Choosing moments to bound the energy of a C₁₂H₁₂ non-Kekulé diradical with one pentagon in the Hubbard model

The molecule is C₁₂H₁₂, with the SMILES [CH2]C1=CC(=CC(=C)C=C)C=C1[CH2]. Its 12 carbons, numbered in that order, have one π orbital each, and the 12 bonds are 1–2–…–7, 8–9, 10–11–12, 2–11, 4–10 and 6–8. The Hamiltonian is H = −t Σ hᵢⱼ + U Σ nᵢ↑nᵢ↓, where hᵢⱼ = Σσ (c†ᵢσ cⱼσ + h.c.) hops along a bond. Here t = 1 and U = 1.5, so energies are in units of t.

E₀ is the lowest energy of this finite lattice model with 12 π electrons. Which of nine families of constraints raise a lower bound on it most?

Bounds are rounded outwards (lower ones down, upper ones up), and in the table of candidates, shares between 1.5% and 2% are rounded down. Unless stated otherwise, gaps and percentages come from the printed numbers.

The Hückel levels are −2.317, −1.883, −1.237, −1, −0.690, 0 (twice), 0.574, 0.816, 1.646, 2 and 2.092, so 12 free electrons leave an open shell, with two in the two orbitals at 0, at a total of −14.25. With the interaction, the best determinant found, with Sᶻ = 1, gives E₀ ≤ −10.0836, and a Lanczos vector of spin 1 over 853,776 determinants gives E₀ ≤ −10.5282. Their difference, 0.4446, serves as the correlation energy.

A ground state makes the matrix ⟨A†B⟩ positive semidefinite for A, B in any list of operators, and has ⟨A†(Σnᵢ − 12)⟩ = 0, so the least ⟨H⟩ under these conditions is a lower bound. The first list has 1, cᵢσ, nᵢ, nᵢ↑nᵢ↓, cᵢ↑cᵢ↓, the spins Sᵢ and their adjoints. Averaging over spin rotations and the symmetry (1↔12, 2↔11, 3↔10) leaves 309 unknown moments, and the bound is −14.2398. No state has the optimal moments found. They make atom 8 empty, single and double with probabilities p₀ = 0.000, p₁ = 1.000 and p₂ = 0.000, for which Cauchy–Schwarz limits √(⟨h₆₈⟩² + ⟨h₈₉⟩²) to √(8p₁)(√p₀ + √p₂) = 0.00, yet they have √(0.792² + 1.833²) = 2.00.

At atom 2 the equations of motion are
  [c₂↑, H] = −c₁↑ − c₃↑ − c₁₁↑ + 1.5n₂↓c₂↑,
  [n₂↓c₂↑, H] = 1.5n₂↓c₂↑ − (n₂↓c₁↑ − S⁻₂c₁↓ + c†₁↓c₂↑c₂↓) − (n₂↓c₃↑ − S⁻₂c₃↓ + c†₃↓c₂↑c₂↓) − (n₂↓c₁₁↑ − S⁻₂c₁₁↓ + c†₁₁↓c₂↑c₂↓).
They suggest some of these nine candidates, each taken together with adjoints, spin-rotated images and i ↔ j:
- Hubbard operators: nᵢ↓cᵢ↑ on the 12 atoms
- bond hops: c†ᵢσ cⱼσ′ on the 12 bonds
- bond pairs: cᵢσ cⱼσ′ on the 12 bonds
- spin-dressed electrons: Sᶻᵢcⱼ↑ + S⁻ᵢcⱼ↓ on the 12 bonds
- pair-dressed holes: c†ⱼ↓cᵢ↑cᵢ↓ on the 12 bonds
- electron triples: cᵢ↑cᵢ↓cⱼ↑ on the 12 bonds
- spin twists: Sᵢ×Sⱼ on the 12 bonds
- distant spin dressings: Sᶻᵢcₖ↑ + S⁻ᵢcₖ↓ on the 16 pairs i, k two bonds apart
- three-site density matrices: ρ ⪰ 0 on the 16 connected triples

Each round tries every candidate left. The table gives the share of the remaining gap that it closes, and the best is kept. A row ends when its family is kept. Nothing tried in round 6 reaches 2%, so we stop there. Figures for sets whose bounds aren't printed use unrounded values.

candidate | round 1 | round 2 | round 3 | round 4 | round 5 | round 6
Hubbard operators | 85%
bond hops | 73% | 0.4% | 6% | 1.8% | 3% | 1%
bond pairs | 44% | 0% | 0% | 0% | 4% | 1.5%
spin-dressed electrons | 0% | 57%
pair-dressed holes | 49% | 8% | 5% | 3% | 15%
electron triples | 0% | 0% | 0% | 0% | <0.1% | 0.3%
spin twists | 0% | 0% | 1% | <0.1% | 0.2% | 0.1%
distant spin dressings | 0% | 43% | 41%
three-site density matrices | 65% | 16% | 19% | 8%

round | added | moments | largest block | seconds for the kept set | E₀ ≥ | gap/correlation energy
1 | Hubbard operators | 432 | 18 | 0.1 | −11.0877 | 126%
2 | spin-dressed electrons | 857 | 35 | 0.8 | −10.7683 | 54%
3 | distant spin dressings | 1763 | 56 | 3.3 | −10.6706 | 32%
4 | three-site density matrices | 2326 | 56 | 8.0 | −10.6599 | 30%
5 | pair-dressed holes | 3125 | 73 | 16 | −10.6403 | 25%

The spin-dressed electrons work together with the Hubbard operators: they raise the bound by under 0.001 in round 1, but by 0.3194 in round 2. Once the Hubbard operators are in, the gain from bond hops falls from 2.702 to 0.002. Leaving one family out of the final set multiplies its gap by 2.5 (Hubbard operators), 2.2 (spin-dressed electrons), 1.44 (distant spin dressings), 1.23 (three-site density matrices) and 1.17 (pair-dressed holes).

Here are some uncertified moments of the optima found, beside the symmetry-averaged trial state's. Spin correlations are left out where the energy needn't fix them yet.

moment | round 1 | round 2 | round 5 | trial state
⟨n₁⟩ | 0.980 | 0.971 | 0.968 | 0.964
⟨n₂⟩ | 1.010 | 1.006 | 1.007 | 1.009
⟨n₃⟩ | 1.016 | 1.022 | 1.026 | 1.033
⟨n₄⟩ | 1.012 | 1.017 | 1.012 | 1.013
⟨n₅⟩ | 0.984 | 0.995 | 0.991 | 0.984
⟨n₁↑n₁↓⟩ | 0.096 | 0.115 | 0.127 | 0.134
⟨n₂↑n₂↓⟩ | 0.190 | 0.197 | 0.203 | 0.207
⟨n₃↑n₃↓⟩ | 0.131 | 0.162 | 0.173 | 0.187
⟨n₄↑n₄↓⟩ | 0.191 | 0.204 | 0.209 | 0.215
⟨n₅↑n₅↓⟩ | 0.117 | 0.150 | 0.158 | 0.163
⟨h₁₂⟩ | 1.382 | 1.370 | 1.392 | 1.420
⟨h₂₃⟩ | 1.066 | 1.064 | 1.062 | 1.052
⟨h₂,₁₁⟩ | 0.722 | 0.740 | 0.707 | 0.674
⟨h₃₄⟩ | 1.054 | 1.051 | 1.048 | 1.055
⟨h₄₅⟩ | 1.072 | 1.081 | 1.087 | 1.073
⟨S₁·S₂⟩ | – | −0.292 | −0.286 | −0.290
⟨S₂·S₃⟩ | – | −0.192 | −0.163 | −0.156
⟨S₂·S₁₁⟩ | – | −0.086 | −0.060 | −0.052
⟨S₃·S₄⟩ | – | −0.175 | −0.154 | −0.155

The mean occupations per one-electron orbital, each rounded on its own, are:

level | round 1 | round 2 | round 5 | trial state
−2.317 | 1.987 | 1.979 | 1.978 | 1.978
−1.883 | 1.980 | 1.971 | 1.972 | 1.970
−1.237 | 1.955 | 1.957 | 1.959 | 1.956
−1.000 | 1.933 | 1.939 | 1.938 | 1.945
−0.690 | 1.876 | 1.913 | 1.917 | 1.918
0.000 | 0.979 | 0.996 | 1.000 | 1.000
0.574 | 0.164 | 0.100 | 0.086 | 0.084
0.816 | 0.090 | 0.064 | 0.066 | 0.064
1.646 | 0.024 | 0.032 | 0.032 | 0.032
2.000 | 0.017 | 0.027 | 0.026 | 0.028
2.092 | 0.015 | 0.026 | 0.026 | 0.024

With the multipliers checked in interval arithmetic, the families kept give −10.6403 ≤ E₀ ≤ −10.5282. For other values of U, here is the bracket with the first list and Hubbard operators, and the share of it that one more family closes.

U | 1 | 2 | 4 | 8 | 16
E₀ ≤ | −11.651 | −9.522 | −6.551 | −3.753 | −1.955
E₀ ≥ | −12.017 | −10.267 | −7.797 | −5.065 | −2.848
bond hops | 0% | 1% | 4% | 3% | 2%
bond pairs | 0% | 0% | 0% | 0% | 0%
spin-dressed electrons | 57% | 57% | 56% | 60% | 65%
pair-dressed holes | 9% | 8% | 6% | 5% | 2%
electron triples | 0% | 0% | 0% | 0% | 0%
spin twists | 0% | 0% | 0% | 0% | 0%
distant spin dressings | 47% | 39% | 31% | 21% | 11%
three-site density matrices | 15% | 17% | 23% | 32% | 38%